Is there a bond in the 3pπ state of CH⁶⁺?

An electron in ℝ³ has H = −½Δ − 6/r_A − 1/r_B in atomic units, with A and B fixed R apart. In ξ = (r_A+r_B)/R and η = (r_B−r_A)/R, the level that becomes 3p in the united atom, 3pπ, has axial angular momentum m = 1, one node in ξ and no node in η. With its energy E(R), does W = E + 6/R have a well, or dip under its limit at infinite R?

Bounds are rounded outwards (lower ones down, upper ones up), with distances after "good to" rounded up. The percentage and the limit on t come from the printed numbers, and are rounded down.

At large R, 3pπ becomes A's n = 3 parabolic state with n₁ = 1, n₂ = 0, at −2. There W ≈ −2 + 5/R + 3/(4R²) + 1/(4R³) (uncertified), which repels at long range through the charges 1 and 5 of the fragments.

With E = −2p²/R², 2r_Ar_B(H−E) is the sum of X = −∂(ξ²−1)∂ + 1/(ξ²−1) + p²(ξ²−1) − 7Rξ on ξ > 1 and Y = −∂(1−η²)∂ + 1/(1−η²) + p²(1−η²) − 5Rη on |η| < 1. X's second eigenvalue α and Y's lowest β grow with p and cancel at the level, so 3pπ lies above a trial energy exactly when α + β > 0 there. On Laguerre and Legendre series, X and Y are diagonal plus a sum of squares. Dropping the squares beyond a cut gives exact floors under α and β, and zeroing the coefficients beyond it gives ceilings. At R = 30, cuts at N Laguerre and L Legendre terms give:
N | L | W ≥ | W ≤ | above −2?
3 | 10 | −2.657 | −1.653 | undecided
3 | 12 | −2.209 | −1.764 | undecided
3 | 14 | −1.936 | −1.812 | yes
3 | 16 | −1.852 | −1.828 | yes
3 | 18 | −1.836 | −1.831 | yes
3 | 20 | −1.833 | −1.832 | yes

By the virial theorem the product RE falls as R grows, with slope −⟨−½Δ⟩. So a floor under E at R keeps W ≥ −2 inwards as far as (RE + 6)/(−2). From R = 30:
E(30) ≥ −2.04, so RW ≥ 30×(−2.04) + 6 = −55.2, good to 27.6.
E(27.6) ≥ −2.04, so RW ≥ 27.6×(−2.04) + 6 = −50.304, good to 25.2.
E(25.2) ≥ −2.04, so RW ≥ 25.2×(−2.04) + 6 = −45.408, good to 22.8.
E(22.8) ≥ −2.05, so RW ≥ 22.8×(−2.05) + 6 = −40.74, good to 20.4.
E(20.4) ≥ −2.05, so RW ≥ 20.4×(−2.05) + 6 = −35.82, good to 18.
E(18) ≥ −2.06, so RW ≥ 18×(−2.06) + 6 = −31.08, good to 15.6.
E(15.6) ≥ −2.07, so RW ≥ 15.6×(−2.07) + 6 = −26.292, good to 13.2.
E(13.2) ≥ −2.08, so RW ≥ 13.2×(−2.08) + 6 = −21.456, good to 10.8.
E(10.8) ≥ −2.09, so RW ≥ 10.8×(−2.09) + 6 = −16.572, good to 8.3.
E(8.3) ≥ −2.11, so RW ≥ 8.3×(−2.11) + 6 = −11.513, good to 5.8.
E(5.8) ≥ −2.16, so RW ≥ 5.8×(−2.16) + 6 = −6.528, good to 3.3.
E(3.3) ≥ −2.24, so RW ≥ 3.3×(−2.24) + 6 = −1.392, good to 0.7.
E(0.7) ≥ −2.57, so RW ≥ 0.7×(−2.57) + 6 = 4.201, which isn't negative.
These 13 steps (0.2 s) prove W ≥ −2 for all R ≤ 30. They exclude neither a well above −2 nor one beyond 30. The 5/R alone would allow steps of 5/2 ≈ 2.5; the first is 2.4, and the shortest but the last 2.4.

At R = 30, E ≤ −2.0324 lies at least 0.0324 under −2, which is at least 16.2% of the repulsion 6/30. Multiplying both charges by t and dividing R by t multiplies E by t² and the repulsion by t³, so 3pπ would dip under its limit for t < 0.162.